Sturmian bounds for He₃H₆¹¹⁺ as a centred hexagonal bipyramid

Nucleus 1 (charge 2) is at (0,0,0); nuclei 2–7 (charge 1) are at height z = 0, 3 from the z axis, at azimuths 0°, 60°, …, 300°; nucleus 8 (charge 2) is at (0,0,3); nucleus 9 (charge 2) is at (0,0,−3). They are held fixed. An electron in ℝ³, at distances r₁, …, r₉ from them, has H = −½Δ − 2/r₁ − 1/r₂ − … − 1/r₇ − 2/r₈ − 2/r₉ in atomic units. We enclose its ground energy E.

Bounds are rounded outwards (lower ones down, upper ones up), and the ratios Mv/v up for E's lower bound and down for its upper one. Gaps and percentages of −E come from the printed bounds.

The point group D₆h makes the sites within {2–7} and {8,9} equivalent. The table gives the distances Rᵢⱼ, the potential of the other charges Zⱼ, and ⟨H⟩ (rounded up) in each nucleus's own 1s orbital. Distances, overlaps and matrices are shown rounded, but used unrounded.
site | to 1 | to 2–7 | to 8,9 | Σ Zⱼ/Rᵢⱼ | 1s energy
1 | – | 3 (×6) | 3 (×2) | 3.33 | −5.33
2 | 3 | 3 (×2), 5.20 (×2), 6 | 4.24 (×2) | 2.83 | −3.31
8 | 3 | 4.24 (×6) | 6 | 2.41 | −4.41
Site 1 gives E ≤ −5.33, and merging all 12 units of charge gives E ≥ −72.

In the inner product of −½Δ + k²/2, k/rᵢ = Σₙ Pᵢₙ/n, where Pᵢₙ projects on the n² Sturmians of shell n about site i (hydrogen orbitals, all with exponent k). So H ≥ −k²/2 exactly when K = Σ ZᵢPᵢₙ/n is at most k (Birman–Schwinger). Past shell N, replacing 1/n by 1/(N+1) raises K and gives a lower bound on E, while replacing it by 0 gives an upper bound. As Σₙ Pᵢₙ = 1, either leaves a finite matrix.

For N = 1, K ≤ 6 + ½Σ ZᵢPᵢ₁, and that sum's nonzero eigenvalues are those of Mᵢⱼ = S(Rᵢⱼ)Zⱼ, with the overlap S(R) = (1+kR)e^(−kR). For a positive v, the top one lies between the least and greatest (Mv)ᵢ/vᵢ (Collatz–Wielandt). At k = 7.1, S(3) = 1.3×10⁻⁸ and the rest are under 0.0005. With v = 1 the greatest ratio is 2.001. So K ≤ 6 + 2.001/2 ≤ 7.1, and E ≥ −25.205.
For the upper bound, K ≥ Σ ZᵢPᵢ₁. At k = 2, S(3) = 0.017, S(4.24) = 0.0020 and the rest are under 0.0005. Here are M, with its columns summed over equivalent sites, and a v:
M | 1 | 2–7 | 8,9 | v | Mv/v
1 | 2 | 0.104 | 0.069 | 1 | 2.069
2 | 0.035 | 1.035 | 0.008 | 0 | –
8 | 0.035 | 0.012 | 2.000 | 1 | 2.034
So K reaches 2.034 ≥ 2, and E ≤ −2.

More shells, with k tuned, give these bounds in interval arithmetic. Only functions invariant under D₆h are needed, as the ground state is positive.
N | functions | tail 12/(N+1) | lower | upper | gap/(−E) | time
1 | 3 | 6 | −24.6 | −2.0 | 425% | 40 ms
2 | 8 | 4 | −14.3 | −2.1 | 230% | 40 ms
3 | 17 | 3 | −10.2 | −2.6 | 143% | 30 ms
4 | 29 | 12/5 | −8.01 | −3.27 | 89% | 30 ms
6 | 67 | 12/7 | −6.06 | −4.52 | 29% | 50 ms
8 | 131 | 4/3 | −5.58 | −5.08 | 9.4% | 60 ms
12 | 356 | 12/13 | −5.40 | −5.25 | 2.8% | 0.3 s
16 | 753 | 12/17 | −5.362 | −5.297 | 1.2% | 1.4 s
20 | 1367 | 4/7 | −5.349 | −5.313 | 0.68% | 5.1 s
From N = 12 to 20 the gap falls like N^−2.8. At N = 20 the printed upper bound still doesn't beat site 1's single orbital, −5.33. An uncertified Ritz calculation in 414 Gaussians gives −5.334.

A cut only misprices the weight beyond it. Here, uncertified, are the N = 20 trial state's weights ⟨Pᵢₙ⟩ in percent, the Gaussians' ⟨1/rᵢ⟩ = −∂E/∂Zᵢ, and the same derivative of the N = 2 lower bound.
site | n=1 | 2 | 3 | 4 | 5 | 6 | 7 | 8 | n>8 | ⟨1/rᵢ⟩ | at N=2
1 | 77.1 | 20.1 | 2.4 | 0.3 | 0.1 | <0.1 | <0.1 | <0.1 | <0.1 | 1.99 | 3.56
2 | <0.1 | 0.1 | 0.8 | 4.6 | 14.9 | 26.2 | 22.8 | 9.9 | 20.7 | 0.333 | 1.78
8 | 0.1 | 0.2 | 0.9 | 4.7 | 14.7 | 25.9 | 22.7 | 10.1 | 20.7 | 0.335 | 2.67
So ⟨−½Δ⟩ ≈ −5.334 + 2×1.99 + 6×0.333 + 4×0.335 ≈ 2.0. Cutting only some sites from 16 shells to 2 drops the lower bound from −5.362 to −9.479 for {2–7} (77% of −E), −7.721 for {8,9} (44%) and −5.500 for {1} (2.6%).

Multiplying every length by t, at N = 16, with the nuclear repulsion U ≥ 16.64/t:
t | E | gap/(−E) | E + U at least
0.25 | [−14.6830, −14.6779] | 0.035% | 51.8
0.5 | [−8.666, −8.651] | 0.17% | 24.6
0.75 | [−6.464, −6.430] | 0.53% | 15.7
1 | [−5.362, −5.297] | 1.2% | 11.2
1.25 | [−4.72, −4.60] | 2.6% | 8.59
1.5 | [−4.30, −4.13] | 4.1% | 6.79
2 | [−3.81, −3.50] | 8.9% | 4.51